Is Seidl's plan optimal for three electrons with a softened Coulomb repulsion?

On a continuous line, the unit cells from x = 0 to 11 have constant densities ρ = A 0.1, B 0.1, C 0.1, D 0.3, E 0.6, F 0.3, G 0.2, H 0.2, J 0.3, K 0.5, L 0.3. Pairs at distance d repel with w = 1/√(d² + 9). V is the least mean repulsion of any plan, a joint distribution of the 3 positions with density ρ.

Bounds on V are rounded outwards (lower ones down, upper ones up), and percentages come from the printed numbers. Numbers after “at least” are rounded down, and those after “within” up, as is the constant κ.

With ∫xρ = 19.1 and ∫x²ρ = 145.60, the mean d² of a pair is at most (145.60 − 364.81/3) ≈ 24.0, which would need a fixed centre of mass. As w is falling and convex in d², V ≥ 0.522.

The running totals of ρ are 0.1, 0.2, 0.3, 0.6, 1.2, 1.5, 1.7, 1.9, 2.2, 2.7, 3. Seidl's plan puts particles where they reach t, t + 1 and t + 2, for t uniform in (0, 1), moving linearly through
t | positions | repulsion, at the unrounded positions
0 | 0, 4.67, 8.33 | 0.504
0.1 | 1, 4.83, 8.67 | 0.532
0.2 | 2, 5, 9 | 0.567
0.3 | 3, 5.33, 9.2 | 0.613
0.5 | 3.67, 6, 9.6 | 0.627
0.6 | 4, 6.5, 9.8 | 0.633
0.7 | 4.17, 7, 10 | 0.630
0.9 | 4.5, 8, 10.67 | 0.612
1 | 4.67, 8.33, 11 | 0.603
Integrating over t gives V ≤ 0.6006732. The plan would be optimal if w were convex in d, but w is concave below d ≈ 2.12. The tangent at d = 3.82 stays under w down to 0, and using it on that stretch makes w convex and gives V ≥ 0.5955874. The two differ because neighbours come within 2.34.

A plan on cell centres becomes a continuous one, with the same distances, when all particles slide together across their cells. This one gives V ≤ 0.6063:
probability | cells | d | repulsion, rounded
0.1 | AEJ | 4, 8, 4 | 0.2000 + 0.1170 + 0.2000 = 0.5170
0.1 | BFJ | 4, 7, 3 | 0.2000 + 0.1313 + 0.2357 = 0.5670
0.1 | CFK | 3, 7, 4 | 0.2357 + 0.1313 + 0.2000 = 0.5670
0.1 | DFK | 2, 6, 4 | 0.2774 + 0.1491 + 0.2000 = 0.6265
0.2 | DGK | 3, 6, 3 | 0.2357 + 0.1491 + 0.2357 = 0.6205
0.1 | EEK | 0, 5, 5 | 0.3333 + 0.1715 + 0.1715 = 0.6763
0.2 | EHL | 3, 6, 3 | 0.2357 + 0.1491 + 0.2357 = 0.6205
0.1 | EJL | 4, 6, 2 | 0.2000 + 0.1491 + 0.2774 = 0.6265

For a lower bound, take any plan and round each coordinate up or down at random, independently and without bias, to a mesh of spacing h. That adds a variance of h²/6 on average, so if w″ ≤ κ the repulsion rises by at most κh²/6 for each pair, or κh²/2 in all. Here w″ peaks at d² = 13.5, and κ = 0.0075 suffices. Whatever the plan, each cell's weight goes equally to its ends, giving node occupations m. So for any potential u on the nodes, the rounded plan costs at least the mesh bound, Σmu + min(repulsion − Σu), minimized over all their configurations. For h = 1, with an optimal u rounded:
x = 0, 1, 2, 3, 4, 5, 6, 7, 8, 9, 10, 11: m = 0.05, 0.1, 0.1, 0.2, 0.45, 0.45, 0.25, 0.2, 0.25, 0.4, 0.4, 0.15; u = 0, 0.0401, 0.0901, 0.1436, 0.203, 0.2529, 0.2529, 0.2469, 0.2529, 0.2056, 0.1521, 0.0927
Rounded down, Σmu is 0.57971 and the minimum is 0.01837, with particles at 3, 6 and 9.

Finer meshes, with upper bounds from sliding plans across cells of side h (the best of which stands for V in gap/V), give
h | nodes | mesh bound | κh²/2, rounded up | V ≥ | V ≤ | gap/V | time
1 | 12 | 0.5980 | 0.0038 | 0.5942 | 0.6063 | 2.0% | 0.01 s
1/2 | 23 | 0.59964 | 0.00094 | 0.59870 | 0.60135 | 0.44% | 0.01 s
1/4 | 45 | 0.59992 | 0.00024 | 0.59968 | 0.60032 | 0.11% | 0.02 s
1/8 | 89 | 0.599948 | 0.000059 | 0.599889 | 0.600071 | 0.030% | 0.07 s
1/16 | 177 | 0.599972 | 0.000015 | 0.599957 | 0.600001 | 0.0073% | 0.6 s
1/32 | 353 | 0.5999751 | 0.0000037 | 0.5999714 | 0.5999837 | 0.0021% | 5 s

In the finest mesh plan, particles can coincide, and the centre of mass has variance 0.94, against 1.0 in Seidl's. A particle's mean distance to its nearest neighbour, by its cell, is (uncertified)
cell | A | B | C | D | E | F | G | H | J | K | L
Seidl's plan | 4.25 | 3.42 | 2.67 | 2.36 | 3.29 | 2.44 | 2.54 | 2.82 | 3.44 | 3.60 | 2.78
mesh plan | 4.40 | 3.63 | 2.96 | 2.72 | 2.51 | 3.01 | 2.79 | 2.83 | 3.33 | 3.67 | 2.78

The best of these bounds are 0.5999714 ≤ V ≤ 0.5999837, so Seidl's plan is too high by at least 0.11%. Changing the range in w = 1/√(d² + s), and taking the better of the mesh h = 1/16 and the bounds from Seidl's plan:
s | V ≥ | V ≤ | Seidl's plan | which is
1 | 0.7685 | 0.7686 | 0.7686 | optimal, as the tangent at d = 1.28 leaves w unchanged at all its distances
4 | 0.687598 | 0.687652 | 0.687652 | within 0.0079%, but not proved optimal
25 | 0.45586 | 0.45588 | 0.46020 | too high by at least 0.94%
81 | 0.29668 | 0.29669 | 0.29969 | too high by at least 1.0%